The Neumann gap of a polyomino of 24 squares

· · · · · · · A ·
· · · · · · B C ·
· · · D · E F G ·
· · · H I J K L M
N O P Q · R S T ·
· · · · · · U V ·
· · · · · W X · ·

With ∂ψ/∂n = 0 on the boundary of these 24 unit squares, the continuum −∇² has λ₁ = 0. Bound λ₂. Refine the bounds with high-order elements.

Bounds are rounded outwards (lower ones down, upper ones up). Widths come from the printed bounds.

Let m be the mean of ψ on a square. Over adjacent pairs, Σ(m − m′)² ≤ ∫|∇ψ|², and the variance within the squares is at most ∫|∇ψ|²/π². Adding the variances between and within them gives 1/λ₂ ≤ 1/a + 1/π², where a is the gap of the squares' graph Laplacian.

Dropping CG, FK, GL, KS, LT and UV leaves a tree. Join every pair of squares by its path. By Cauchy–Schwarz, 24/a is at most the largest total length of the paths through one link.

link | smaller side | sizes | each side's summed distances to it | total length
IJ | DHINOPQ | 7, 17 | 17, 46 | 7×17 + 17×17 + 7×46 = 730
JR | RSTUVWX | 7, 17 | 15, 48 | 7×17 + 17×15 + 7×48 = 710
HI | DHNOPQ | 6, 18 | 11, 63 | 6×18 + 18×11 + 6×63 = 684
RS | STUVWX | 6, 18 | 9, 65 | 6×18 + 18×9 + 6×65 = 660
EJ | ABCEFG | 6, 18 | 12, 52 | 6×18 + 18×12 + 6×52 = 636
EF | ABCFG | 5, 19 | 7, 70 | 5×19 + 19×7 + 5×70 = 578
HQ | NOPQ | 4, 20 | 6, 82 | 4×20 + 20×6 + 4×82 = 528
PQ | NOP | 3, 21 | 3, 102 | 3×21 + 21×3 + 3×102 = 432
BF | ABC | 3, 21 | 3, 90 | 3×21 + 21×3 + 3×90 = 396
SU | UWX | 3, 21 | 3, 86 | 3×21 + 21×3 + 3×86 = 384
JK | KLM | 3, 21 | 3, 64 | 3×21 + 21×3 + 3×64 = 318
OP | NO | 2, 22 | 1, 123 | 2×22 + 22×1 + 2×123 = 312
BC | AC | 2, 22 | 1, 111 | 2×22 + 22×1 + 2×111 = 288
UX | WX | 2, 22 | 1, 107 | 2×22 + 22×1 + 2×107 = 280
ST | TV | 2, 22 | 1, 89 | 2×22 + 22×1 + 2×89 = 244
KL | LM | 2, 22 | 1, 85 | 2×22 + 22×1 + 2×85 = 236
NO | N | 1, 23 | 0, 145 | 23 + 145 = 168
AC | A | 1, 23 | 0, 133 | 23 + 133 = 156
WX | W | 1, 23 | 0, 129 | 23 + 129 = 152
TV | V | 1, 23 | 0, 111 | 23 + 111 = 134
LM | M | 1, 23 | 0, 107 | 23 + 107 = 130
FG | G | 1, 23 | 0, 95 | 23 + 95 = 118
DH | D | 1, 23 | 0, 91 | 23 + 91 = 114

So a ≥ 12/365 and λ₂ ≥ 0.0327. The full Laplacian has the diagonal (1, 2, 3, 1, 2, 4, 3, 3, 2, 4, 4, 4, 1, 1, 2, 2, 2, 2, 4, 3, 3, 2, 1, 2). With 0.0615 taken off it, the pivots are 0.939, 1.94, 1.36, 0.939, 1.94, 2.71, 1.50, 1.87, 1.40, 2.57, 2.76, 2.52, 0.542, 0.939, 0.873, 0.793, −0.139, 1.70, 2.74, 1.63, 2.42, 0.627, 0.939, 0.00079. Only Q's is negative, so a > 0.0615 and λ₂ ≥ 0.0611. From above, try a bilinear ψ with these corner values:

 ·  ·  ·  ·  ·  ·  · −7 −7  ·
 ·  ·  ·  ·  ·  · −6 −6 −7  ·
 ·  ·  ·  9 10 −3 −5 −6 −6  ·
 ·  ·  · 10  8  0 −4 −6 −7 −7
24 23 20 14  9  0 −4 −6 −7 −7
24 23 20 15 14 −4 −5 −7 −7  ·
 ·  ·  ·  ·  · −9 −8 −7 −7  ·
 ·  ·  ·  ·  · −8 −8 −8  ·  ·

Summed from A to X, ∫|∇ψ|² = (4 + 4 + 4 + 12 + 82 + 16 + 4 + 120 + 436 + 96 + 24 + 6 + 0 + 6 + 54 + 184 + 124 + 84 + 30 + 4 + 24 + 0 + 4 + 4)/6 = 221, ∫ψ² = (1642 + 1192 + 1408 + 3084 + 364 + 1000 + 1408 + 3840 + 868 + 192 + 912 + 1524 + 1764 + 19884 + 16668 + 10804 + 6142 + 420 + 1104 + 1642 + 1650 + 1764 + 2452 + 2164)/36 = 6991/3 and ∫ψ = 0. Without its mean, ψ gives λ₂ ≤ 0.0949. On triangles of diameter h, Crouzeix–Raviart elements with Liu's correction, and conforming linear ones, give these lower and upper bounds:

h | edges | lower | upper | width/upper | time
1 | 163 | 0.0708 | 0.0939 | 25% | 10 ms
1/2 | 614 | 0.0761 | 0.0855 | 11% | 30 ms
1/4 | 2380 | 0.0786 | 0.0824 | 4.6% | 60 ms
1/8 | 9368 | 0.0797 | 0.0813 | 2.0% | 0.5 s (also bounding λ₃ to λ₆)

The finest mesh also proves λ₃ ≥ ρ = 0.24. For a normalized trial state u of energy Λ < ρ and a field σ with div σ = −Λu and σ·n = 0 on the walls, let η² = ∫|σ − ∇u|². Lehmann–Goerisch gives 1/λ₂ ≤ 1/Λ + ρη²/(Λ²(ρ − Λ)).

degree | triangles | η² | lower | upper Λ | width/upper | time
2 | 96 | 0.00296 | 0.0782 | 0.0825 | 5.2% | 20 ms
3 | 384, graded | 3.7×10⁻⁵ | 0.080415 | 0.0804712 | 0.070% | 60 ms
4 | 672, graded | 1.1×10⁻⁶ | 0.0804433 | 0.0804450 | 0.0021% | 0.2 s